SiH₃ torsion in (dichloromethyl)silane: the A–E splitting

The SiH₃ group of (dichloromethyl)silane (SMILES [SiH3]C(Cl)Cl) turns about its Si–C bond. In cm⁻¹, on 2π-periodic functions,

H = −2.9 d²/dφ² + V, V = 1135(1 − cos 3φ)/2 + 12(1 − cos 6φ)/2.

V was fitted to MP2/def2-TZVP energies along a relaxed scan, and F = 2.9 comes from the reduced moment of inertia; the rounded numbers define H.

H mixes the waves exp(imφ) only within a class of m modulo 3. Let E_A and E_E be the lowest levels for m ≡ 0 and m ≡ 1, and bound δ = E_E − E_A. All claims are about this model, not about experiment.

Bounds, including derived ones, are rounded outwards (lower ones down, upper ones up). Widths, ratios and the difference of two Ritz values come from the printed numbers.

With c = cos 3φ, V = 579.5 − 567.5c − 12c² ≥ 0. The positive function exp(bc) has local energy Hψ/ψ = V + 26.1(bc − b²(1 − c²)). At b = 3.23 that is 307.2013 − 483.197c + 260.2987c², least at c = 0.928, so by Barta's inequality both levels are at least 82.95.

In plane waves the diagonal is 2.9m² + 573.5, and m is coupled to m ± 3 by −283.75 and to m ± 6 by −3. For E_E keep the 7 waves m = −8, −5, −2, 1, 4, 7, 10, whose diagonal entries are 759.1, 646, 585.1, 576.4, 619.9, 715.6, 863.5. The lowest eigenvector of this block is about (0.151, 0.349, 0.528, 0.566, 0.436, 0.241, 0.090), and gives E_E ≤ 90.0.

Since V ≥ 0 and E_E ≤ 90, on the omitted waves H − E_E is at least the diagonal matrix 2.9m² − 90, which is 260.9 at m = −11, 400.1 at m = 13, 478.4 at m = −14 and 652.4 at m = 16, and larger beyond. Eliminating them (a Schur complement) therefore takes at most Σₘ H_am H_mb/(2.9m² − 90) from the block, as a matrix in a and b. The corners lose 283.75²/260.9 + 3²/478.4 = 308.62 at m = −8 and 283.75²/400.1 + 3²/652.4 = 201.25 at m = 10; the off-diagonal entries beside them lose 3.26 and 2.13, and the diagonal loses 0.0345 at m = −5 and 0.0225 at m = 7. With 72.0 subtracted from its diagonal, the lowered block has the positive pivots 378.5, 356.3, 283.5, 215.5, 166.3, 145.5, 8.0. So E_E ≥ 72.0.

Keeping more waves of least |m| in each class gives (fewer than 3 do not bound δ, and are left out):

waves | E_A | E_E | δ | width/final δ | time
3 | ≤ 183.7 | ≤ 186.2 | no bound | – | 4 ms
5 | [−126, 107] | [−488, 109] | [−595, 235] | 1.3×10¹¹ | 20 ms
7 | [77.9, 89.4] | [72.0, 90.0] | [−18, 13] | 5.0×10⁹ | 30 ms
9 | [85.62, 86.35] | [85.4, 86.5] | [−1.0, 0.9] | 3.0×10⁸ | 50 ms
11 | [85.988, 86.024] | [85.978, 86.035] | [−0.046, 0.047] | 1.5×10⁷ | 70 ms
13 | [86.0023, 86.0035] | [86.0019, 86.0041] | [−0.0016, 0.0018] | 550000 | 100 ms
15 | [86.002689, 86.002716] | [86.002681, 86.002735] | [−3.5×10⁻⁵, 4.6×10⁻⁵] | 13000 | 100 ms
17 | [86.00269590, 86.00269634] | [86.00269578, 86.00269673] | [−6×10⁻⁷, 9×10⁻⁷] | 240 | 100 ms
19 | [86.0026959948, 86.0026959999] | [86.002695999, 86.002696012] | [−0.1×10⁻⁸, 1.8×10⁻⁸] | 3.0 | 200 ms
21 | [86.002695995753, 86.002695995797] | [86.00269600197, 86.00269600210] | [6.17×10⁻⁹, 6.35×10⁻⁹] | 0.029 | 200 ms
23 | [86.00269599575996, 86.00269599576025] | [86.00269600199765, 86.00269600199845] | [6.2374×10⁻⁹, 6.2385×10⁻⁹] | 0.00018 | 300 ms
25 | [86.002695995760003, 86.002695995760005] | [86.002696001997760, 86.002696001997766] | [6.237755×10⁻⁹, 6.237763×10⁻⁹] | 1.3×10⁻⁶ | 400 ms

With 3 waves the omitted floor, 104.4 at |m| = 6, is not above the rounded upper bound 183.7, so E_A has no Schur bound. Barta's bound misses E_A by 3.1, or 5.0×10⁸ times δ, and the Schur bound overtakes it with 9 waves. The two levels' brackets separate with 21 waves. The difference of two Ritz values is no bound: with 17 waves it is 3.9×10⁻⁷. For (dichloromethyl)silane the splitting is 187.00 to 187.01 Hz, 2.15×10⁻⁹ of the free rotor's value 2.9 cm⁻¹.

Changing one thing at a time:

change | waves | E_A | δ | lower end/6.237755×10⁻⁹
SiD₃ (F = 1.5) | 33 | [62.231, 62.232] | [1.675×10⁻¹³, 1.676×10⁻¹³] | 2.69×10⁻⁵
cos 6φ term dropped | 23 | [84.393, 84.394] | [7.15830×10⁻⁹, 7.15866×10⁻⁹] | 1.15
coefficient 1135 lowered to 960 | 23 | [79.208, 79.209] | [4.526×10⁻⁸, 4.527×10⁻⁸] | 7.26
coefficient 1135 raised to 1300 | 25 | [91.955, 91.956] | [1.092×10⁻⁹, 1.093×10⁻⁹] | 0.175

Without the term in cos 6φ H is Mathieu's operator with q = 1135/26.1 ≈ 43.4866. The deep-well formula 156.6·√(2/π)·q^(3/4)·exp(−4√q) gives 7.410×10⁻⁹, which is 1.04 times the certified 7.15830×10⁻⁹.

Gaps and ratios use the printed bounds unless stated. Intermediate decimals and uncertified values are each rounded from full precision. The final splitting is the row with 25 waves.